A wire with one sharp bend

A hard-walled strip of width 1 has mitred corners. Its centre line comes from infinity, turns 30° left at A, and goes on for ever. Bound the eigenvalues λₙ of −∇² below the continuum's edge π².

Bounds are rounded outwards (lower ones down, upper ones up). Gaps and percentages come from the printed numbers.

Let the two leads start 1/4 beyond the inner corner. Cut each lead off. A hard wall at the cut raises the levels. A Robin wall with the coefficient κ = √(t − ε), where t is that lead's threshold, can only lower any level that lies below the energy ε. With ε at the edge, finite elements (Lehmann–Goerisch from below, Ritz from above) bracket the count:

lead kept, in widths | Robin levels ≥ | hard levels ≤ | count | time
0 | 9.590, 27.23 | 26.56 | 0 to 1 | 0.3 s
1/2 | 9.752, 13.11 | 12.88 | 0 to 1 | 0.2 s
3/2 | 9.813, 10.57 | 10.47 | 0 to 1 | 0.3 s

Putting ε at the level gives the lower bound below, and trial tails that decay at the rate κ give the upper one. Binding is the edge minus the upper bound.

n | κ | lower | upper | binding/edge | gap/binding
1 | 0.09881 | 9.859782 | 9.859833 | 0.099% | 0.52%

So exactly one level lies below the edge, and the hard walls miss it.